The best order of 4 unequal ions in a linear harmonic trap

4 classical particles move on the x axis: 2 of kind A (charge q = 2, trap energy x²), 1 of kind B (charge q = 3, trap energy 1.5x²) and 1 of kind C (charge q = 4, trap energy 2x²). A pair at distance r adds qq′/r. Find the order in the ground state, and enclose its energy E₀.

Bounds, including the cost of other orders, are rounded outwards (lower ones down, upper ones up), and the closest rival's energy down and its slack up. Percentages come from the printed bounds.

Clusters first. Write each trap energy as kx²/2. The k total 11, so Lagrange's identity bounds the trap energy below by Σ_pairs kk′r²/22, and each pair can be minimized alone.
pair | number | energy | best r | minimum
AA | 1 | (2/11)r² + 4/r | 2.224 | 2.6979
AB | 2 | (3/11)r² + 6/r | 2.224 | 4.0468
AC | 2 | (4/11)r² + 8/r | 2.224 | 5.3957
BC | 1 | (6/11)r² + 12/r | 2.224 | 8.0936
So E₀ ≥ 29.67. The sum of a triple's three such pair energies has the minimum (certified as below) ABA 11.897 (×1), ACA 14.707 (×1), ACB 19.237 (×2). Each pair lies in 2 triples, and dividing the total by 2 gives E₀ ≥ 32.53.

In a fixed order each pair energy is convex in x′ − x, so it lies above its tangent at trial positions, a constant force qq′/r². The particles then decouple. With G the net force on one from the others, minimizing kx²/2 − Gx gives E ≥ E_trial − Σ (kx − G)²/(2k) for that whole order. Take ABCA at −2.22, −0.86, 0.66, 2.18. For each later particle, a row gives the distance, the pair energy and the force on that particle.
A₁ | 1.36, 4.41176, 3.244 | 2.88, 2.77778, 0.965 | 4.4, 0.90909, 0.207
B₂ | 1.52, 7.89474, 5.194 | 3.04, 1.97368, 0.649
C₃ | 1.52, 5.26316, 3.463
particle | G | kx | slack
A₁ | −4.416 | −4.44 | 0.00014
B₂ | −2.599 | −2.58 | 6.0×10⁻⁵
C₃ | 2.696 | 2.64 | 0.00039
A₄ | 4.319 | 4.36 | 0.00042
The rows' pair energies sum to 8.09863 + 9.86842 + 5.26316, and the trap adds 11.66140. The minimum for ABCA is therefore in [34.8905, 34.8917].

trial for ABCA | lower | upper | gap/E₀
equal spacing 1.5 from −2.35, matched to the equilibrium | 34.63 | 34.97 | 0.97%
equilibrium rounded to 0.1 | 34.69 | 34.93 | 0.69%
equilibrium rounded to 0.01 | 34.8905 | 34.8917 | 0.0034%
equilibrium rounded to 0.001 | 34.891393 | 34.891408 | 4.3×10⁻⁵%
Measured from the final upper bound, the cluster bounds leave 15% and 6.8%.

The closest rival, AACB, taken at −2.26, −1.09, 0.26, 1.88, has the unbalanced forces −0.012, 0.032, 0.037, −0.037, so it can't go below its energy less its slack, 35.128 − 0.001 = 35.127. Certifying all 6 orders (up to reflection) at their equilibria, in interval arithmetic, took under 0.01 s.
rank | order | spacings | E, at least
1 | ABCA | 1.36, 1.52, 1.51 | 34.891404
2 | AACB | 1.17, 1.35, 1.61 | 35.128
3 | ACAB | 1.51, 1.33, 1.28 | 35.193
4 | AABC | 1.16, 1.20, 1.55 | 35.463
5 | ABAC | 1.34, 1.19, 1.37 | 35.506
6 | BAAC | 1.25, 1.02, 1.36 | 35.854
The first equilibrium's energy is at most 34.891405. So 34.891404 ≤ E₀ ≤ 34.891405, and the ground state is ABCA. Any inequivalent order costs at least 0.23 more, about 0.66% of E₀.